He₂³⁺ at a bond length of 2.5, lowest πu state: a short moment bootstrap, with its complete proof

An electron moves around two fixed nuclei on the z axis: A, of charge 2, at z = −1.25, and B, of charge 2, at z = 1.25. Its distances are a from A and b from B. E is the lowest level with angular momentum 1 about the z axis. In atomic units, without the constant Coulomb energy between A and B,
  H = −∇²/2 + V, with V = −2/a − 2/b.
A large variational calculation gives a computed E, which guides the searches but is not used in the proofs. The task is to bound E from both sides without a basis set, by a proof that can be checked by hand.

The configurations are |a − b| ≤ 2.5 ≤ a + b. Let c = (a² + b² − 6.25)/(2ab), the cosine of the angle between the directions to A and B. The lowest state is unique and has no nodes beyond those that its symmetry forces, so it is χ times a function of a and b that is symmetric in a and b, where χ = x + iy. As ∇²χ = 0, ∇²(χf) = χΔf, where Δf = ∇²f + 2∇χ·∇f/χ. Then
  |∇a|² = 1, |∇b|² = 1, ∇a·∇b = c, Δa = 4/a, Δb = 4/b.

Let ψ be the lowest state, ⟨X⟩ the mean of X with weight |ψ|², and g = ∇ ln(ψ/χ). For any function f, ⟨f(H − E)⟩ = 0, which after integrating by parts reads
  ⟨f|g|²/2 + f(V − E) − Δf/4⟩ = 0.
For any vector field Y, integrating by parts gives
  ⟨Y·g + div Y/2⟩ = 0,
where div includes the weight |χ|², so that div(h∇v) = ∇h·∇v + hΔv. Here Y and ∇f must stay bounded near the charges, have no jumps, and grow at most like a power, so that no boundary term is left. The bootstrap keeps a few of these identities, forgets that they come from a wave function, and allows any probability distribution of the configuration and of g that satisfies them. The bound is the lowest energy of any allowed distribution. An identity that this distribution already satisfies can't improve it alone. One that it violates may not either, if other distributions tie with it. To prove a bound, add the identities with multipliers, so that f and Y become sums. Completing the square in g gives
  ⟨f(V − E) − Δf/4 + div Y/2 − |Y|²/(2f)⟩ ≤ 0, provided that f ≥ 0.
So if the function in these brackets is nowhere negative with E₀ in place of E, then (E − E₀)⟨f⟩ ≥ 0, and E ≥ E₀. “Proved” means that this was verified rigorously for all configurations by Bernstein subdivision. Proved bounds are rounded outwards, the window comes from the printed bounds, and its percentage is rounded up. Limits are for ε → 0⁺, and a vanishing probability can still add to a mean that is large there. The distributions are rounded, so they meet even the kept identities only to within about 3% of their terms.

Each round scans a list of 10 simple identities for single additions, taking each f with its matching Y. It also looks for groups, by adding all the identities up to some degree and, if they gain, dropping the least useful in turn. It sets aside additions that gain too little, are numerically doubtful, or would make more than 8 identities in all. Of the rest it keeps the one with the largest estimate of ln(old gap/new gap)/(n + 1), even if another has a better bound. Here n is the number of identities added, and the gap is to the computed E. Any other additions shown are picked afterwards, and only if their bounds are worse and don't nearly tie. The tests on the distributions also come afterwards, and play no part in the choice.

Start with (1) and (2):
  (1) f = 1: ⟨|g|²⟩/2 − 2⟨1/a⟩ − 2⟨1/b⟩ − E = 0.
  (2) Y = ∇a + ∇b: ⟨∇a·g⟩ + ⟨∇b·g⟩ + 2⟨1/a⟩ + 2⟨1/b⟩ = 0.
With f = 1 and Y = ∇a + ∇b, E ≥ −2 is proved.
The allowed distribution with the lowest energy is about this one (computed), which no wave function has:
  probability 1 at a = 4.5, b = 2 (on the axis, on the side of B), with g = −∇a − ∇b
  probability 1.3ε at a = 2.5 + ε, b = ε (at B), with g = −∇a − ∇b

Round 1. Some of the candidate identities, tested on this distribution with E = −2:
  (3) f = a + b: ⟨(a + b)|g|²⟩/2 − ⟨1/a⟩ − ⟨1/b⟩ − 4 − 2⟨a/b⟩ − 2⟨b/a⟩ − E⟨a + b⟩ = 0.
    Here the left side is 13.0 − 0.2 − 1.8 − 4.0 − 11.0 − 0.9 + 13.0 ≈ 8.1.
  (4) Y = a∇b + b∇a: ⟨b∇a·g⟩ + ⟨a∇b·g⟩ + 2⟨a/b⟩ + 2⟨b/a⟩ + ⟨c⟩ = 0.
    Here the left side is −4.0 − 9.0 + 11.0 + 0.9 + 1.0 ≈ −0.1.
  (5) f = ab: ⟨ab|g|²⟩/2 − ⟨a/b⟩ − ⟨b/a⟩ − 2⟨a⟩ − 2⟨b⟩ − ⟨c⟩/2 − E⟨ab⟩ = 0.
    Here the left side is 18.0 − 5.5 − 0.4 − 9.0 − 4.0 − 0.5 + 18.0 ≈ 16.6.
  (6) Y = ab∇a + ab∇b: ⟨ab∇a·g⟩ + ⟨ab∇b·g⟩ + ⟨a(5 + c)⟩/2 + ⟨b(5 + c)⟩/2 = 0.
    Here the left side is −18.0 − 18.0 + 13.5 + 6.0 ≈ −16.5.
Adding identities to those kept so far would give (computed):
  (3) and (4): E ≥ −1.33
  (5) and (6): no gain (meaning under about 1% of what is left to gain)
Keep (3) and (4). Leaving one of them out would give, for example (computed):
  (3) alone: no gain
With f = 1 + 0.96a + 0.96b and Y = (1.16 + 1.4b)∇a + (1.16 + 1.4a)∇b, E ≥ −1.329 is proved.
The allowed distribution with the lowest energy is about this one (computed), which no wave function has:
  probability 0.59 at a = 3.99, b = 1.49 (on the axis, on the side of B), with g = −0.518∇a − 1.08∇b
  probability 0.41 at a = 1.45, b = 1.45 (in the midplane), with g = −0.843∇a − 0.843∇b

Round 2. Some of the candidate identities, tested on this distribution with E = −1.329:
  (5) as above.
    Here the left side is 4.79 − 1.99 − 0.63 − 5.90 − 2.95 − 0.20 + 5.81 ≈ −1.07.
  (6) as above.
    Here the left side is −5.98 − 5.98 + 8.40 + 3.98 ≈ 0.42.
  (7) Y = a∇a + b∇b: ⟨a∇a·g⟩ + ⟨b∇b·g⟩ + 5 = 0.
    Here the left side is −4.02 − 1.66 + 5.00 ≈ −0.68.
Adding identities to those kept so far would give (computed):
  (5) and (6): no gain
  (7): E ≥ −1.302
Keep (7). The optimum is near f = 1 + 0.174a + 0.174b and Y = (0.748 − 0.103a + 0.383b)∇a + (0.748 + 0.383a − 0.103b)∇b.
The search goes on, and adds identities in one more round. A short proof is then sought for each round in turn, from the last back, and this is the latest round that gives one. The best bound proved along the way, by Bernstein subdivision, is E ≥ −1.2898, with f = 1 − 0.1187a − 0.1187b + 0.029a² + 0.029b² and Y = (0.5963 − 0.1486a + 0.05b + 0.019a² + 0.017b²)∇a + (0.5963 + 0.05a − 0.1486b + 0.017a² + 0.019b²)∇b.

No short proof is found for E₀ = −1.304, so settle for E₀ = −1.31. Try larger and larger scales for the multipliers, rounding them to whole numbers one at a time and optimizing the rest again. The shortest proof found has f = 60 + 10a + 10b and Y = (45 − 6a + 22b)∇a + (45 + 22a − 6b)∇b. Then
  Δf = 40/a + 40/b
  div Y = 180/a + 180/b − 60 + 88a/b + 88b/a + 44c
  |Y|² = (45 − 6a + 22b)² + (45 + 22a − 6b)² + 2c(45 + 22a − 6b)(45 − 6a + 22b)
  U = f(V − E₀) − Δf/4 + div Y/2 = −40/a − 40/b + 8.6 + 24a/b + 24b/a + 13.1a + 13.1b + 22c
No term of f is negative, so it remains to show that 2fU ≥ |Y|². Multiply by D = 20ab, which is positive:
  2DU = −2750 − 1600a − 1600b + 1400a² + 344ab + 1400b² + 524a²b + 524ab²
  D|Y|² = −253125 − 90000a − 90000b + 57000a² + 16000ab + 57000b² + 14400a³ + 43200a²b + 43200ab² + 14400b³ − 2640a⁴ + 20800a³b − 15840a²b² + 20800ab³ − 2640b⁴
  N = D(2fU − |Y|²) = 88125 − 33500a − 33500b + 11000a² − 27360ab + 11000b² − 400a³ + 5680a²b + 5680ab² − 400b³ + 2640a⁴ − 15560a³b + 26320a²b² − 15560ab³ + 2640b⁴
Using the symmetry, put a = 5/4 + 5v/4 + w and b = 5/4 − 5v/4 + w, with 0 ≤ v ≤ 1 and w ≥ 0. Then
  N = 17796.875 − 27150w − 921.875v² + 38740w² − 103375v²w + 12960w³ + 153125v⁴ − 32750v²w² + 480w⁴
Rounding each coefficient down gives N ≥ 2Q, where
  Q = 8850 − 13600w − 461v² + 19350w² − 52000v²w + 6450w³ + 76500v⁴ − 16400v²w² + 240w⁴
    Its terms come closest to cancelling near v² = 1, w = 1.8, so try simple squares, including some that are small there, and choose among them by linear programming:
    = 1000(13 + 6w + 6v²)(w − 2v²)² + 150(4 − 3w)² + 5000(1 − w)² + (1 − v²)(461 + 24000v⁴) + 989 + 450w³ + 500v⁴ + 1600v²w² + 240w⁴
In the final forms, every term is a product of squares and of factors that are nonnegative in the allowed ranges, so N ≥ 0 everywhere, and E ≥ −1.31.

For an upper bound, try ψ = χP exp(−S), with S = α(a + b) and P a polynomial. With the parameters optimized (computed), a constant polynomial gives −1.2751.
For one more term in it, eight candidates are tried. The best, and a few of those that do clearly worse, would give:
  (a − b)⁴: −1.2828
  a³ + b³: −1.2836
  (a − b)²: −1.2852
Keep (a − b)².

Take S = 8(a + b)/11 and P = 12 + (a − b)². By the variational principle E ≤ ⟨WP² + |∇P|²/2⟩/⟨P²⟩, where ⟨X⟩ is now the mean of X with weight |χ|² exp(−2S). Here
  W = V + ΔS/2 − |∇S|²/2 = −6/(11a) − 6/(11b) − 64(1 + c)/121
  P² = 144 + 24a² − 48ab + 24b² + a⁴ − 4a³b + 6a²b² − 4ab³ + b⁴
  |∇P|²/2 = 4a² − 8ab + 4b² − 4a²c + 8abc − 4b²c
Put a = 1.25(λ + μ) and b = 1.25(λ − μ). The volume element times |χ|² is proportional to (1 − μ²)(λ² − 1)(λ² − μ²), with μ from −1 to 1 and λ from 1 to ∞. Every integrand is then a polynomial times exp(−kλ), and the integrals Aₙ of λⁿ exp(−kλ) obey Aₙ = A₀ + nAₙ₋₁/k.
With the exact means, ⟨P²⟩ ≈ 174.217 and ⟨WP² + |∇P|²/2⟩ ≈ −223.902, which proves E ≤ −1.2851.

Together, −1.31 ≤ E ≤ −1.2851, a window of 0.0249. The continuum for this symmetry starts at 0, so the state is bound, and the window is at most 2.0% of its binding energy.